Temple's bound for an excited level of H₅⁴⁺ as a piece of the square lattice

Nuclei 1–5, each of charge 1, are fixed in the xy plane at (0,0), (0,1), (1,1), (2,1) and (2,2), in units of 3. An electron in ℝ³, at distances r₁, …, r₅ from them, has H = −½Δ − 1/r₁ − … − 1/r₅ in atomic units. We enclose the lowest level E that transforms like x under C₂h, about the centroid, from a trial function's mean ⟨H⟩ and variance σ².

Bounds are rounded outwards (lower ones down, upper ones up), and gaps come from the printed numbers. Each basis's ⟨H⟩ and Eckart's numerator are rounded up, and ρ and Eckart's denominator down.

The point group C₂h makes the sites within {1,5} and {2,4} equivalent. The distances, which the sums use unrounded, are
site | to 1 | to 2 | to 3 | to 4 | to 5 | others' charge/distance, summed
1 | 0 | 3 | 4.24 | 6.71 | 8.49 | 0.836
2 | 3 | 0 | 3 | 6 | 6.71 | 0.982
3 | 4.24 | 3 | 0 | 3 | 4.24 | 1.14

All trial functions below have E's symmetry. If ρ is at most the next level of that symmetry, then ⟨(H−E)(H−ρ)⟩ ≥ 0, so E ≥ ⟨H⟩ − σ²/(ρ − ⟨H⟩) once ⟨H⟩ < ρ. Birman–Schwinger with N Sturmian shells on each of the 5 sites and a bounded tail certifies these floors under the first three such levels:
N | lowest | second | third | time
2 | −2.74 | −2.72 | −1.82 | 20 ms
4 | −1.79 | −1.67 | −1.16 | 10 ms
6 | −1.60 | −1.41 | −1.05 | 40 ms
8 | −1.56 | −1.33 | −1.02 | 80 ms
12 | −1.54 | −1.29 | −1.01 | 1.1 s
14 | −1.530 | −1.284 | −1.004 | 2.5 s
So take ρ = −1.29.

As a first trial function u, add up
4e^(−0.5rᵢ²) + 3e^(−3rᵢ²) for i = 1, and its negative for i = 5;
2e^(−0.1rᵢ²) + 10e^(−0.5rᵢ²) + 6e^(−3rᵢ²) for i = 2, and its negative for i = 4.
With T = −½Δ and V = T − H, normalized u has ⟨T⟩ = 0.548, ⟨V⟩ = 2.021, ‖Tu‖² = 0.964, 2⟨Tu,Vu⟩ = 3.559 and ⟨V²⟩ = 5.057. So ⟨H⟩ is in [−1.474, −1.473] and σ² = ‖Hu‖² − ⟨H⟩² ≈ 0.964 − 3.559 + 5.057 − 2.171, from unrounded integrals, is at most 0.292, which gives E ≥ −1.474 − 0.292/0.183 ≥ −3.07.

Now give each site Gaussians with exponents 0.01×2.5ʲ, j = 0–32 for s, 0–16 for p, 0–7 for d and 2–5 for f, and keep their combinations of that symmetry; the interval integrals take 6.5 s. Temple uses the Ritz vector, and Lehmann's bound is Temple's maximized over the basis, which grows in j or in angular momentum, whichever gives the smaller σ². The split is the percentage of σ² within 0.12 of a site, from 0.12 to 1.2, and beyond 1.2 (uncertified).
basis | size | ⟨H⟩ | σ² ≤ | split | Temple | Lehmann | its gap/(−E)
s, j≤4 | 10 | −1.446 | 0.317 | 37/51/12 | −3.48 | −3.26 | 119%
s, j≤7 | 16 | −1.492 | 0.219 | 78/14/8 | −2.58 | −2.40 | 60%
s, j≤11 | 24 | −1.493 | 0.0636 | 60/13/27 | −1.81 | −1.79 | 19%
s, j≤16 | 34 | −1.493 | 0.0292 | 14/27/59 | −1.64 | −1.64 | 9.6%
sp, j≤16 | 136 | −1.5239 | 0.00524 | 70/9/21 | −1.547 | −1.545 | 1.4%
sp, j≤21 | 146 | −1.52398 | 0.00205 | 24/22/54 | −1.5328 | −1.5309 | 0.45%
spd, j≤21 | 194 | −1.52452 | 0.000547 | 70/8/22 | −1.5269 | −1.5267 | 0.14%
spd, j≤26 | 204 | −1.524524 | 0.000209 | 22/19/59 | −1.52542 | −1.52529 | 0.050%
spdf, j≤26 | 252 | −1.524562 | 5.11×10⁻⁵ | 75/10/15 | −1.52478 | −1.52477 | 0.014%
spdf, j≤32 | 264 | −1.5245626 | 1.59×10⁻⁵ | 19/31/50 | −1.524631 | −1.524617 | 0.0036%
In the last row Temple's bound is 1.59×10⁻⁵/0.235 ≈ 6.8×10⁻⁵ under ⟨H⟩, and beats the Sturmian floor −1.530.

Raising the top exponent from 6.1 to 238 divides σ² by 3.4 and lifts Temple's bound by 0.77, while the unrounded ⟨H⟩ moves by 0.001. A missing cusp costs variance in proportion to (charge × ψ)² at the site. The best ψ has |ψ| = 0.17 at {1,5}, |ψ| = 0.35 at {2,4} and |ψ| < 0.0001 at {3}, which, counting every site, predicts shares of 19%, 81% and <1%; within 0.12 of the sites, the row s, j≤7 has 19%, 81% and <1%.

Leaving out some of the 264 functions moves the two unrounded bounds as follows:
left out | ⟨H⟩ rises by | Lehmann falls by
j>11 | 5.6×10⁻⁶ | 0.13
exponents up to 0.025 | 4.6×10⁻⁸ | 5.2×10⁻⁷
p | 0.0017 | 0.021
d | 0.00028 | 0.0028
f | 3.8×10⁻⁵ | 0.00052
those on {1,5} | 0.013 | 0.0077
those on {2,4} | 0.056 | 0.066
those on {3} | 0.00044 | 0.0061

The second level's floor from N = 4, −1.67, is under E itself and can't serve as ρ. With ρ = −1.41 from N = 6, Temple's last gap would be 0.00014 in place of 6.8×10⁻⁵. Lehmann's method with two levels under ρ = −1.01 gives E ≥ −1.524588. Its floor for the second level of this symmetry, with the second Ritz value, puts that level in [−1.275449, −1.275409], which is [0.249113, 0.249179] above E. By Eckart's inequality, at most (⟨H⟩ − E)/(ρ − E) ≤ 2.6×10⁻⁵/0.234 ≤ 0.00012 of the last Ritz vector's squared norm lies outside the true state. Altogether −1.524588 ≤ E ≤ −1.5245626.